Two-electron density-matrix bounds for nitric acid (HNO₃) with N–O2 at 1.7 Å, (8e, 7o)

The model geometry is planar Cs, with these bond lengths in Å: N–O1 1.38; N–O2 1.19; N–O3 1.20; O1–H 0.97. Angles: O2–N–O1 114°, O3–N–O1 116°, H–O1–N 104°. Dihedral: O2–N–O1–H 180°. From there N–O2 is set to 1.7 Å, the pieces moving rigidly. H is the Coulomb Hamiltonian of 8 electrons in the 7 natural orbitals of a ¹A′ CASSCF/cc-pVDZ solution, with 12 inner orbitals (11 a′, 1 a″) kept full. This finite model is defined by its integrals in double precision, and its lower bounds say nothing about the continuum.

Orbitals (Cs labels; main atomic weights):
1 (a′): σ(N–O1); O1 2p 50%, N 2p 25%
2 (a″): π(N–O2, N–O3); N 2p 49%, O3 2p 33%
3 (a′): σ(N–O2); N 2p 40%, O2 2p 33%
4 (a″): nonbonding π; O2 2p 68%, O3 2p 32%
5 (a″): π*(N–O2, N–O3); N 2p 48%, O3 2p 34%
6 (a′): σ*(N–O2); O2 2p 65%, N 2p 15%
7 (a′): σ*(N–O1); N 2p 40%, O1 2p 37%

The determinant Φ with occupations |2222000⟩ lies at −279.3252 hartree. E is H's lowest singlet eigenvalue, in millihartree (mEh) from there, and −E will be called the correlation energy. How closely does each positivity condition bound E, and what does it forbid?

Energy bounds are rounded outwards (lower ones down, upper ones up). The gaps and percentages that follow come from the printed numbers, and are rounded down where marked ≥.

⟨H⟩ is linear in the one- and two-electron density matrices (the moments), so its minimum under conditions that every state obeys is a lower bound, here certified in interval arithmetic. The minimizing moments are called the optimum. With annihilators a, occupations n = a†a and their total N, ⟨B†B⟩ ≥ 0 for any linear combination B of monomials aa (D), a†a† (Q) or a†a (G). For aaa (T1) or a†aa (T2), the three-electron terms cancel in ⟨B†B + BB†⟩ ≥ 0. The moments are spin-invariant, and obey the sum rules ⟨X(N − 8)⟩ = ⟨XS_z⟩ = 0 for X = 1 or a†a. So the 8 electrons form 10 singlet and 18 triplet pairs, and the 6 holes 6 and 9. The 353 distinct moments fill blocks of these sizes.
operators | A′ | A″
D, Q, spin 0 | 16 | 12
D, Q, spin 1 | 9 | 12
G, spin 0 | 25 | 24
G, spin 1 | 25 | 24
T1, spin 1/2 | 56 | 56
T1, spin 3/2 | 16 | 19
T2, spin 1/2 | 172 | 171
T2, spin 3/2 | 72 | 75

H couples Φ by V = 137 mEh to a function with occupations |2220200⟩ that lies Δ = 751 above it, so those two alone reach about Δ/2 − √(V² + Δ²/4) = −24. Full CI (254 ¹A′ functions) gives a state Ψ with the leading weights |2222000⟩ 0.865, |2220200⟩ 0.026, |2211110⟩ 0.024, |2112110⟩ 0.017, |2202020⟩ 0.016, |2022200⟩ 0.013 and occupations 1.968, 1.942, 1.905, 1.898, 0.154, 0.099, 0.033. Ψ proves E ≤ −159.94 and is numerically exact, so a lower bound's gap to that is its own slack. Among cheaper upper bounds, CISD (49 functions) gives −143.0, CISDT (131 functions) gives −151.0 and CISDTQ (218 functions) gives −159.41.

In the ladder, Pauli caps each spin orbital at one electron. An eigenvalue is the least value of a condition's mean square over B with coefficients of norm 1, and the last column has those below −10⁻⁵ of the next two conditions, at each optimum.
conditions | E ≥ | gap | gap over −E | seconds | eigenvalues
D | −4340 | 4180.06 | 2614% | 0.07 | Q −3.0, G −12
D+Pauli | −3463 | 3303.06 | 2065% | 0.07 | Q −1.0, G −6.0
DQ | −752 | 592.06 | 370% | 0.09 | G −1.3, T1 −0.42
DG | −213.1 | 53.16 | 33% | 0.1 | Q −0.097, T1 −0.089
DQG | −179.87 | 19.93 | 12% | 0.1 | T1 −0.022, T2 −0.032
DQG+T1 | −168.66 | 8.72 | 5.5% | 0.4 | T2 −0.0065
DQG+T2 | −162.24 | 2.30 | 1.4% | 1.9 | T1 −0.00042
DQG+T1+T2 | −162.22 | 2.28 | 1.4% | 2.0 | –

D alone lets orbital 1 [σ(N–O1)] hold 3.68 electrons, and Pauli closes 21% of the D gap.

The D+Pauli optimum violates Q, for example on orbital 2 [π(N–O2, N–O3)]. For B = a†₂↑a†₂↓, B†B = (1−n₂↑)(1−n₂↓) = 1 − n₂↑ − n₂↓ + n₂↑n₂↓ has the mean 0.015 in Ψ, but −0.966 in that optimum. In all, Q closes 82% of the D+Pauli gap. Imposing this inequality alone gives E ≥ −3457, or 0.2% of the gain from Q.

The DQ optimum violates G, for example on orbitals 6 [σ*(N–O2)] and 7 [σ*(N–O1)]. For B = a†₆↑a₇↓, B†B = (1−n₆↑)n₇↓ = n₇↓ − n₆↑n₇↓ has the mean 0.015 in Ψ, but −0.074 in that optimum. In all, G closes 97% of the DQ gap. Imposing this inequality alone gains next to nothing. All of G on these 2 orbitals gains next to nothing.

The DG optimum violates Q, for example on orbitals 2 [π(N–O2, N–O3)], 4 [nonbonding π] and 5 [π*(N–O2, N–O3)]. Take B₁ = a†₅↑a†₅↓, B₂ = a†₄↑a†₄↓ and B₃ = a†₂↑a†₂↓.
rounded mean of | Ψ | DG
B₁†B₁ = (1−n₅↑)(1−n₅↓) = 1 − n₅↑ − n₅↓ + n₅↑n₅↓ | 0.900 | 0.831
B₂†B₂ = (1−n₄↑)(1−n₄↓) = 1 − n₄↑ − n₄↓ + n₄↑n₄↓ | 0.034 | 0.049
B₃†B₃ = (1−n₂↑)(1−n₂↓) = 1 − n₂↑ − n₂↓ + n₂↑n₂↓ | 0.015 | 0.036
B₁†B₂ = a₅↓a₅↑a†₄↑a†₄↓ = a†₄↑a†₄↓a₅↓a₅↑ | −0.157 | −0.209
B₁†B₃ = a₅↓a₅↑a†₂↑a†₂↓ = a†₂↑a†₂↓a₅↓a₅↑ | −0.111 | −0.179
B₂†B₃ = a₄↓a₄↑a†₂↑a†₂↓ = a†₂↑a†₂↓a₄↓a₄↑ | 0.019 | −0.031
For B = B₁ + 2B₂ + 2B₃, the last column gives ⟨B†B⟩ = 0.831 + 4×0.049 + 4×0.036 − 4×0.209 − 4×0.179 − 8×0.031 = −0.629, against 0.176 in Ψ. In all, Q closes 63% of the DG gap. Imposing this 3×3 block alone gives E ≥ −209.5, or 11% of the gain from Q. All of Q on these 3 orbitals gives E ≥ −196.4, or 50% of that gain.

The DQG optimum violates T1, for example on orbitals 3 [σ(N–O2)], 4 [nonbonding π] and 6 [σ*(N–O2)]. For B = a₆↑a₄↑a₃↑ (braces are anticommutators), {B†, B} = n₃↑n₄↑n₆↑ + (1−n₃↑)(1−n₄↑)(1−n₆↑) = 1 − n₃↑ − n₄↑ − n₆↑ + n₃↑n₄↑ + n₃↑n₆↑ + n₄↑n₆↑ has the mean 0.004 in Ψ, but −0.003 in that optimum. In all, T1 closes 56% of the DQG gap. Imposing this inequality alone gives E ≥ −179.79, or 0.7% of the gain from T1. All of T1 on these 3 orbitals gives E ≥ −179.79, or 0.7% of that gain.

The DQG optimum violates T2, for example on orbitals 3 [σ(N–O2)], 5 [π*(N–O2, N–O3)] and 6 [σ*(N–O2)]. Take B₁ = a†₅↓a₆↑a₃↓ and B₂ = a†₅↑a₆↑a₃↑.
rounded mean of | Ψ | DQG
{B₁†, B₁} = n₃↓(1−n₅↓)n₆↑ + (1−n₃↓)n₅↓(1−n₆↑) = n₅↓ − n₃↓n₅↓ + n₃↓n₆↑ − n₅↓n₆↑ | 0.022 | 0.010
{B₂†, B₂} = n₃↑(1−n₅↑)n₆↑ + (1−n₃↑)n₅↑(1−n₆↑) | 0.010 | −0.002
{B₁†, B₂} = −[n₆↑ + (1−n₆↑)]a†₃↓a†₅↑a₅↓a₃↑ = −a†₃↓a†₅↑a₅↓a₃↑ | −0.006 | −0.013
The last column's −0.002 for B₂ is already impossible, and the cross term makes it worse. For B = B₁ + B₂, ⟨B†B + BB†⟩ = 0.010 − 0.002 − 2×0.013 = −0.018, against 0.020 in Ψ. In all, T2 closes 88% of the DQG gap. Imposing this 2×2 block alone gives E ≥ −179.53, or 1.9% of the gain from T2. All of T2 on these 3 orbitals gives E ≥ −179.34, or 3.0% of that gain.

The DQG+T1 optimum violates T2, for example on orbitals 1 [σ(N–O1)], 3 [σ(N–O2)], 5 [π*(N–O2, N–O3)] and 6 [σ*(N–O2)]. Take B₁ = a†₃↓a₆↑a₁↑, B₂ = a†₅↓a₆↑a₅↑ and B₃ = a†₃↓a₆↑a₃↑.
rounded mean of | Ψ | DQG+T1
{B₁†, B₁} = n₁↑(1−n₃↓)n₆↑ + (1−n₁↑)n₃↓(1−n₆↑) = n₃↓ − n₁↑n₃↓ + n₁↑n₆↑ − n₃↓n₆↑ | 0.0311 | 0.0338
{B₂†, B₂} = n₅↑(1−n₅↓)n₆↑ + (1−n₅↑)n₅↓(1−n₆↑) | 0.0143 | 0.0177
{B₃†, B₃} = n₃↑(1−n₃↓)n₆↑ + (1−n₃↑)n₃↓(1−n₆↑) | 0.0053 | 0.0035
{B₁†, B₂} = [n₆↑ + (1−n₆↑)]a†₁↑a†₅↓a₅↑a₃↓ = a†₁↑a†₅↓a₅↑a₃↓ | −0.0007 | −0.0010
{B₁†, B₃} = [(1−n₃↓)n₆↑ − n₃↓(1−n₆↑)]a†₁↑a₃↑ = −(n₃↓ − n₆↑)a†₁↑a₃↑ | 0.0064 | 0.0069
{B₂†, B₃} = [n₆↑ + (1−n₆↑)]a†₃↓a†₅↑a₅↓a₃↑ = a†₃↓a†₅↑a₅↓a₃↑ | 0.0056 | 0.0075
For B = B₁ + 2B₂ − 4B₃, the last column gives ⟨B†B + BB†⟩ = 0.0338 + 4×0.0177 + 16×0.0035 − 4×0.0010 − 8×0.0069 − 16×0.0075 = −0.0186, against 0.0295 in Ψ. In all, T2 closes 74% of the DQG+T1 gap. Imposing this 3×3 block alone gives E ≥ −168.62, or 0.6% of the gain from T2. All of T2 on these 4 orbitals gives E ≥ −168.55, or 1.7% of that gain.

The optima's moments, here and above, are uncertified. In this selection, n with no arrow counts both spins, and S is an orbital's spin.
rounded mean of | Ψ | DQG+T1+T2 | DQG+T1 | DQG | DQ
n₁ | 1.968 | 1.967 | 1.966 | 1.963 | 1.721
n₂ | 1.942 | 1.941 | 1.935 | 1.930 | 1.742
n₃ | 1.905 | 1.897 | 1.888 | 1.883 | 1.489
n₄ | 1.898 | 1.891 | 1.881 | 1.860 | 1.449
n₅ | 0.154 | 0.162 | 0.168 | 0.186 | 0.638
n₆ | 0.099 | 0.108 | 0.124 | 0.136 | 0.677
n₇ | 0.033 | 0.034 | 0.037 | 0.042 | 0.283
a†₅↑a†₅↓a₄↓a₄↑ | −0.157 | −0.160 | −0.162 | −0.166 | −0.173
a†₆↑a†₆↓a₃↓a₃↑ | −0.127 | −0.134 | −0.143 | −0.156 | −0.241
a†₅↑a†₅↓a₂↓a₂↑ | −0.111 | −0.111 | −0.113 | −0.113 | −0.202
S₃·S₆ | −0.032 | −0.030 | −0.038 | −0.036 | −0.059
S₄·S₅ | −0.018 | −0.020 | −0.023 | −0.031 | −0.125

So −162.22 ≤ E ≤ −159.94. CISD provably holds at least 143.0/179.87 ≥ 79.5% of the correlation energy by DQG, and 143.0/162.22 ≥ 88.1% by DQG+T1+T2.